Density-matrix bounds for NCBO as the B–O bond stretches, (6e, 6o)

The model geometry is linear, with these bond lengths in Å: B–O 1.20; B–C 1.50; C–N 1.16. From there B–O is set to r = 1, 1.2, 1.4, 1.7, 2 and 2.4 Å, the pieces moving rigidly. At each point H is the Coulomb Hamiltonian of 6 electrons in the 6 natural orbitals of a ¹A₁ CASSCF/cc-pVDZ solution, with 10 inner orbitals (8 a₁, 1 b₁, 1 b₂) kept full. This finite model is defined by its integrals in double precision, and its lower bounds say nothing about the continuum.

Orbitals at 1.2 Å (C2v labels; main atomic weights):
1 (a₁): σ(B–O); O 2p 70%, B 2p 14%
2 (b₁), 3 (b₂): π(B–O); O 2p 74%, B 2p 24%
4 (b₁), 5 (b₂): π*(B–O); B 2p 62%, O 2p 22%, non-valence 14%
6 (a₁): σ*(B–O); B 2s 38%, B 2p 14%, O 2s 13%, non-valence 22%

E(r) is H's lowest singlet eigenvalue, in millihartree (mEh) from −191.912 hartree. The correlation energy will mean its depth below the restricted Hartree–Fock solution of H that is reached from Φ, the closed-shell determinant of these orbitals with most weight in that state. How do the lower bounds hold up along this path, and do MP2 or coupled cluster fall below them?

Energy bounds are rounded outwards (lower ones down, upper ones up), and MP2, CCSD and CCSD(T) energies towards E. The bounds' gaps, and the percentages that follow, come from the printed numbers.

⟨H⟩ is linear in the one- and two-electron density matrices (the moments), so its minimum under conditions that every state obeys is a lower bound, here certified in interval arithmetic. The minimizing moments are called the optimum. With annihilators a, occupations n = a†a and their total N, ⟨B†B⟩ ≥ 0 for any linear combination B of monomials aa (D), a†a† (Q) or a†a (G). For aaa (T1) or a†aa (T2), the three-electron terms cancel in ⟨B†B + BB†⟩ ≥ 0. The moments are spin-invariant, and obey the sum rules ⟨X(N − 6)⟩ = ⟨XS_z⟩ = 0 for X = 1 or a†a.

Full CI gives the trial state Ψ (¹A₁), which is numerically exact, so the gaps below are the lower bounds' own slack.
r | natural occupations | weight of Φ | correlation energy | E ≤
1 Å | 1.99 1.97 1.97 0.03 0.03 0.01 | 0.96 | 96.6 | −3.702
1.2 Å | 1.98 1.96 1.96 0.04 0.04 0.02 | 0.95 | 120 | −120.174
1.4 Å | 1.96 1.94 1.94 0.06 0.06 0.04 | 0.93 | 143 | −80.093
1.7 Å | 1.92 1.91 1.91 0.08 0.08 0.08 | 0.88 | 173 | 40.26
2 Å | 1.87 1.87 1.84 0.16 0.13 0.13 | 0.81 | 173 | 146.00
2.4 Å | 1.69 1.69 1.59 0.42 0.31 0.31 | 0.51 | 125 | 227.15

Lower bounds, with each gap as a share of the correlation energy:
r | DQ | DQG | DQG+T1 | DQG+T1+T2
1 Å | −441 (453%) | −5.85 (2.2%) | −5.267 (1.6%) | −3.993 (0.30%)
1.2 Å | −710 (492%) | −123.55 (2.8%) | −122.76 (2.2%) | −120.728 (0.46%)
1.4 Å | −839 (531%) | −85.33 (3.7%) | −84.22 (2.9%) | −81.086 (0.69%)
1.7 Å | −963 (580%) | 30.59 (5.6%) | 32.51 (4.5%) | 38.03 (1.3%)
2 Å | −1086 (712%) | 129.95 (9.3%) | 133.42 (7.3%) | 141.58 (2.6%)
2.4 Å | −1265 (1194%) | 211.24 (13%) | 215.70 (9.2%) | 222.56 (3.7%)
mean seconds | 0.02 | 0.03 | 0.06 | 0.2

Next is the DQG optimum, uncertified. An eigenvalue is the least value of a condition's mean square over B with coefficients of norm 1 (– if above −10⁻⁵). At 2.4 Å another singlet is so close that the optimum may resemble a mixture of states.
r | DQG gap | largest difference from Ψ's occupations | T1 eigenvalue | T2 eigenvalue | gap closed by T1
1 Å | 2.148 | 0.0016 | −0.0010 | −0.0014 | 27%
1.2 Å | 3.376 | 0.0031 | −0.0011 | −0.0017 | 23%
1.4 Å | 5.237 | 0.0057 | −0.0027 | −0.0040 | 21%
1.7 Å | 9.67 | 0.013 | −0.0066 | −0.0098 | 20%
2 Å | 16.05 | 0.026 | −0.015 | −0.021 | 22%
2.4 Å | 15.91 | 0.040 | −0.036 | −0.061 | 28%

At 1.2 Å, Ψ has the leading weights |222000⟩ 0.948, |211110⟩ 0.014, |202200⟩ 0.0095 (digits are occupations of that point's natural orbitals, in order). The DQG optimum violates T1, for example on orbitals 1 [σ(B–O)], 2 [π(B–O)], 4 [π*(B–O)] and 6 [σ*(B–O)]. Take B₁ = a₆↓a₄↑a₁↑ and B₂ = a₄↓a₄↑a₂↑ (braces are anticommutators).
rounded mean of | Ψ | DQG
{B₁†, B₁} = n₁↑n₄↑n₆↓ + (1−n₁↑)(1−n₄↑)(1−n₆↓) = 1 − n₁↑ − n₄↑ − n₆↓ + n₁↑n₄↑ + n₁↑n₆↓ + n₄↑n₆↓ | 0.0080 | 0.0087
{B₂†, B₂} = n₂↑n₄↑n₄↓ + (1−n₂↑)(1−n₄↑)(1−n₄↓) | 0.0006 | −0.0001
{B₁†, B₂} = [n₄↑ + (1−n₄↑)]a†₁↑a†₆↓a₄↓a₂↑ = a†₁↑a†₆↓a₄↓a₂↑ | −0.0012 | −0.0021
The last column's −0.0001 for B₂ is already impossible, and the cross term makes it worse. For B = B₁ + 3B₂, ⟨B†B + BB†⟩ = 0.0087 − 9×0.0001 − 6×0.0021 = −0.0048, against 0.0062 in Ψ. Alone, this 2×2 block gives E ≥ −123.53, closing 0.6% of the gap.

That optimum also violates T2, for example on orbitals 1 [σ(B–O)], 3 [π(B–O)], 4, 5 [π*(B–O)] and 6 [σ*(B–O)]. Take B₁ = a†₄↓a₅↑a₃↑ and B₂ = a†₄↓a₆↑a₁↑.
rounded mean of | Ψ | DQG
{B₁†, B₁} = n₃↑(1−n₄↓)n₅↑ + (1−n₃↑)n₄↓(1−n₅↑) = n₄↓ − n₃↑n₄↓ + n₃↑n₅↑ − n₄↓n₅↑ | 0.00076 | 0.00052
{B₂†, B₂} = n₁↑(1−n₄↓)n₆↑ + (1−n₁↑)n₄↓(1−n₆↑) | 0.00088 | 0.00033
{B₁†, B₂} = [(1−n₄↓) + n₄↓]a†₃↑a†₅↑a₆↑a₁↑ = a†₃↑a†₅↑a₆↑a₁↑ | 0.00048 | 0.00070
In the last column the cross term's size exceeds the Cauchy–Schwarz limit √(0.00052×0.00033) = 0.00041. For B = B₁ − B₂, ⟨B†B + BB†⟩ = 0.00052 + 0.00033 − 2×0.00070 = −0.00055, against 0.00068 in Ψ. Alone, this 2×2 block gives E ≥ −123.53, closing 0.6% of the gap.

At 2 Å, where the DQG gap is largest in mEh, Ψ has the leading weights |222000⟩ 0.812, |121110⟩ 0.031, |211101⟩ 0.031. The DQG optimum violates T1, for example on orbitals 1 [π(B–O)], 3 [σ(B–O)] and 4 [σ*(B–O)]. Take B₁ = a₄↑a₁↓a₁↑ and B₂ = a₄↑a₃↓a₃↑.
rounded mean of | Ψ | DQG
{B₁†, B₁} = n₁↑n₁↓n₄↑ + (1−n₁↑)(1−n₁↓)(1−n₄↑) = 1 − n₁↑ − n₁↓ − n₄↑ + n₁↑n₁↓ + n₁↑n₄↑ + n₁↓n₄↑ | 0.0710 | 0.0873
{B₂†, B₂} = n₃↑n₃↓n₄↑ + (1−n₃↑)(1−n₃↓)(1−n₄↑) | 0.0061 | 0.0001
{B₁†, B₂} = [n₄↑ + (1−n₄↑)]a†₁↑a†₁↓a₃↓a₃↑ = a†₁↑a†₁↓a₃↓a₃↑ | 0.0125 | 0.0198
In the last column the cross term's size exceeds the Cauchy–Schwarz limit √(0.0873×0.0001) = 0.0030. For B = B₁ − 3B₂, ⟨B†B + BB†⟩ = 0.0873 + 9×0.0001 − 6×0.0198 = −0.0306, against 0.0509 in Ψ. Alone, this 2×2 block gives E ≥ 130.14, closing 1.2% of the gap.

That optimum also violates T2, for example on orbitals 2 [π(B–O)], 3 [σ(B–O)] and 6 [π*(B–O)]. Take B₁ = a†₂↓a₆↑a₃↑ and B₂ = a†₃↓a₆↑a₂↑.
rounded mean of | Ψ | DQG
{B₁†, B₁} = (1−n₂↓)n₃↑n₆↑ + n₂↓(1−n₃↑)(1−n₆↑) = n₂↓ − n₂↓n₃↑ − n₂↓n₆↑ + n₃↑n₆↑ | 0.0716 | 0.0885
{B₂†, B₂} = n₂↑(1−n₃↓)n₆↑ + (1−n₂↑)n₃↓(1−n₆↑) | 0.0043 | 0.0026
{B₁†, B₂} = −[n₆↑ + (1−n₆↑)]a†₃↑a†₃↓a₂↓a₂↑ = −a†₃↑a†₃↓a₂↓a₂↑ | −0.0125 | −0.0198
In the last column the cross term's size exceeds the Cauchy–Schwarz limit √(0.0885×0.0026) = 0.0152. For B = B₁ + 4B₂, ⟨B†B + BB†⟩ = 0.0885 + 16×0.0026 − 8×0.0198 = −0.0283, against 0.0404 in Ψ. Alone, this 2×2 block gains next to nothing.

At 2.4 Å, Ψ has the leading weights |222000⟩ 0.511, |211110⟩ 0.061, |121101⟩ 0.061. The DQG optimum violates T1, for example on orbitals 1 [O 2pπ], 4 [σ*(B–O)] and 6 [π*(B–O)]. Take B₁ = a₆↑a₄↓a₄↑ and B₂ = a₆↑a₁↓a₁↑.
rounded mean of | Ψ | DQG
{B₁†, B₁} = n₄↑n₄↓n₆↑ + (1−n₄↑)(1−n₄↓)(1−n₆↑) = 1 − n₄↑ − n₄↓ − n₆↑ + n₄↑n₄↓ + n₄↑n₆↑ + n₄↓n₆↑ | 0.672 | 0.670
{B₂†, B₂} = n₁↑n₁↓n₆↑ + (1−n₁↑)(1−n₁↓)(1−n₆↑) | 0.004 | 0.002
{B₁†, B₂} = [n₆↑ + (1−n₆↑)]a†₄↑a†₄↓a₁↓a₁↑ = a†₄↑a†₄↓a₁↓a₁↑ | −0.038 | −0.083
In the last column the cross term's size exceeds the Cauchy–Schwarz limit √(0.670×0.002) = 0.037. For B = B₁ + 6B₂, ⟨B†B + BB†⟩ = 0.670 + 36×0.002 − 12×0.083 = −0.254, against 0.360 in Ψ. Alone, this 2×2 block, the better of two tried, gives E ≥ 211.28, closing 0.3% of the gap.

MP2, CCSD (iterated from the CISD amplitudes) and CCSD(T) are floating-point values for the same H, on the restricted Hartree–Fock solution that Φ relaxes to. A value below a lower bound is marked with the first rung that shows it. A ? means that the printed bounds do not decide. Unmarked values lie above E.
r | HOMO–LUMO gap (hartree) | MP2 | CCSD | CCSD(T)
1 Å | 1.23 | 0.4 | −3.11 | −3.22
1.2 Å | 1.01 | −119.85 | −118.73 | −119.19
1.4 Å | 0.84 | −86.2 < DQG | −76.9 | −78.44
1.7 Å | 0.65 | 33.1 < DQG+T1+T2 | 48.9 | 42.3
2 Å | 0.54 | 218.1 | 159.5 | 142.7 ?
2.4 Å | 0.44 | 336.0 | 228.17 | 217.0 < DQG+T1+T2
MP2 is below this H's exact energy at 1.4 Å and 1.7 Å, at 1.4 Å by at least −81.086 − (−86.2) = 5.114 mEh (3.6% of the correlation energy). CCSD(T) is below this H's exact energy at 2.4 Å, by at least 222.56 − 217.0 = 5.56 mEh (4.4% of the correlation energy).

One point's lower bound and another's upper bound enclose E(2.4 Å) − E(1.2 Å), which the trial energies put at 347.324.
conditions | at least | at most | width over that
DQG | 211.24 − (−120.174) = 331.414 | 227.15 − (−123.55) = 350.7 | 5.6%
DQG+T1 | 215.70 − (−120.174) = 335.874 | 227.15 − (−122.76) = 349.91 | 4.0%
DQG+T1+T2 | 222.56 − (−120.174) = 342.734 | 227.15 − (−120.728) = 347.878 | 1.5%
DQG proves that 1.2 Å is the lowest of these points in this orbital space, whereas DQ cannot rule out 1 Å, 1.4 Å, 1.7 Å, 2 Å or 2.4 Å.